Sturmian bounds for H₅⁴⁺ as a piece of the simple cubic lattice

Nuclei 1–5, each of charge 1, are fixed at (0,0,0), (0,0,1), (1,0,1), (1,1,1) and (2,1,1), in units of 1.5. An electron in ℝ³, at distances r₁, …, r₅ from them, has H = −½Δ − 1/r₁ − … − 1/r₅ in atomic units. We enclose its ground energy E.

Bounds are rounded outwards (lower ones down, upper ones up), and the ratios Mv/v up for E's lower bound and down for its upper one. Gaps and percentages of −E come from the printed bounds.

The point group is C₁, and no two sites are equivalent. The table gives the distances Rᵢⱼ, the potential of the other charges Zⱼ, and ⟨H⟩ (rounded up) in each nucleus's own 1s orbital. Distances, overlaps and matrices are shown rounded, but used unrounded.
site | to 1 | to 2 | to 3 | to 4 | to 5 | Σ Zⱼ/Rᵢⱼ | 1s energy
1 | 0 | 1.5 | 2.12 | 2.60 | 3.67 | 1.80 | −2.18
2 | 1.5 | 0 | 1.5 | 2.12 | 3.35 | 2.10 | −2.41
3 | 2.12 | 1.5 | 0 | 1.5 | 2.12 | 2.28 | −2.56
4 | 2.60 | 2.12 | 1.5 | 0 | 1.5 | 2.19 | −2.49
5 | 3.67 | 3.35 | 2.12 | 1.5 | 0 | 1.71 | −2.10
Site 3 gives E ≤ −2.56, and merging all 5 units of charge gives E ≥ −12.5.

In the inner product of −½Δ + k²/2, k/rᵢ = Σₙ Pᵢₙ/n, where Pᵢₙ projects on the n² Sturmians of shell n about site i (hydrogen orbitals, all with exponent k). So H ≥ −k²/2 exactly when K = Σ ZᵢPᵢₙ/n is at most k (Birman–Schwinger). Past shell N, replacing 1/n by 1/(N+1) raises K and gives a lower bound on E, while replacing it by 0 gives an upper bound. As Σₙ Pᵢₙ = 1, either leaves a finite matrix.

For N = 1, K ≤ 2.5 + ½Σ ZᵢPᵢ₁, and that sum's nonzero eigenvalues are those of Mᵢⱼ = S(Rᵢⱼ)Zⱼ, with the overlap S(R) = (1+kR)e^(−kR). For a positive v, the top one lies between the least and greatest (Mv)ᵢ/vᵢ (Collatz–Wielandt). At k = 3.1, S(1.5) = 0.054, S(2.12) = 0.011, S(2.60) = 0.0029 and the rest are under 0.0005. Here are M and a v:
M | 1 | 2 | 3 | 4 | 5 | v | Mv/v
1 | 1 | 0.054 | 0.011 | 0.003 | <0.001 | 1 | 1.068
2 | 0.054 | 1 | 0.054 | 0.011 | <0.001 | 1 | 1.119
3 | 0.011 | 0.054 | 1 | 0.054 | 0.011 | 1 | 1.130
4 | 0.003 | 0.011 | 0.054 | 1 | 0.054 | 1 | 1.122
5 | <0.001 | <0.001 | 0.011 | 0.054 | 1 | 1 | 1.066
So K ≤ 2.5 + 1.130/2 ≤ 3.1, and E ≥ −4.805.
For the upper bound, K ≥ Σ ZᵢPᵢ₁. At k = 1.65, S(1.5) = 0.292, S(2.12) = 0.136, S(2.60) = 0.073, S(3.35) = 0.026 and S(3.67) = 0.016. Here are M and a v:
M | 1 | 2 | 3 | 4 | 5 | v | Mv/v
1 | 1 | 0.292 | 0.136 | 0.073 | 0.016 | 4 | 1.801
2 | 0.292 | 1 | 0.292 | 0.136 | 0.026 | 6 | 1.689
3 | 0.136 | 0.292 | 1 | 0.292 | 0.136 | 7 | 1.656
4 | 0.073 | 0.136 | 0.292 | 1 | 0.292 | 6 | 1.720
5 | 0.016 | 0.026 | 0.136 | 0.292 | 1 | 4 | 1.731
So K reaches 1.656 ≥ 1.65, and E ≤ −1.36125.

More shells, with k tuned, give these bounds in interval arithmetic.
N | functions | tail 5/(N+1) | lower | upper | gap/(−E) | time
1 | 5 | 5/2 | −4.68 | −1.40 | 112% | 30 ms
2 | 25 | 5/3 | −3.30 | −2.11 | 41% | 30 ms
3 | 70 | 5/4 | −3.03 | −2.60 | 15% | 30 ms
4 | 150 | 1 | −2.97 | −2.82 | 5.1% | 50 ms
6 | 455 | 5/7 | −2.943 | −2.914 | 0.99% | 0.2 s
8 | 1020 | 5/9 | −2.938 | −2.925 | 0.44% | 0.8 s
10 | 1925 | 5/11 | −2.9352 | −2.9285 | 0.23% | 4.3 s
From N = 6 to 10 the gap falls like N^−2.9. The upper bound passes site 3's −2.56 by N = 3. An uncertified Ritz calculation in 251 Gaussians gives −2.9328.

A cut only misprices the weight beyond it. Here, uncertified, are the N = 10 trial state's weights ⟨Pᵢₙ⟩ in percent, the Gaussians' ⟨1/rᵢ⟩ = −∂E/∂Zᵢ, and the same derivative of the N = 2 lower bound.
site | n=1 | 2 | 3 | 4 | 5 | n>5 | ⟨1/rᵢ⟩ | at N=2
1 | 7.4 | 19.8 | 32.9 | 25.1 | 8.8 | 6.0 | 0.572 | 0.839
2 | 21.7 | 32.8 | 28.0 | 11.5 | 3.3 | 2.7 | 0.794 | 1.07
3 | 39.1 | 38.9 | 16.8 | 2.9 | 1.0 | 1.3 | 1.01 | 1.21
4 | 26.8 | 34.1 | 25.9 | 9.3 | 1.6 | 2.3 | 0.857 | 1.08
5 | 4.9 | 15.2 | 29.3 | 27.6 | 13.5 | 9.5 | 0.512 | 0.795
So ⟨−½Δ⟩ ≈ −2.933 + 0.572 + 0.794 + 1.01 + 0.857 + 0.512 ≈ 0.81. Cutting only some sites from 6 shells to 2 drops the lower bound from −2.943 to −3.058 for {5} (3.9% of −E), −3.029 for {1} (2.9%), −2.983 for {2} (1.4%), −2.973 for {4} (1.0%) and −2.957 for {3} (0.48%).

Changing the charge of {3}, at N = 6:
charge | E
0.25 | [−2.306, −2.276]
0.5 | [−2.496, −2.468]
0.75 | [−2.706, −2.679]
1 | [−2.943, −2.914]
1.25 | [−3.218, −3.181]
1.5 | [−3.546, −3.488]
E is concave in it, with slope −⟨1/r₃⟩. So the chords from 1 to 0.5 and 1.25 prove 0.83 ≤ ⟨1/r₃⟩ ≤ 1.22.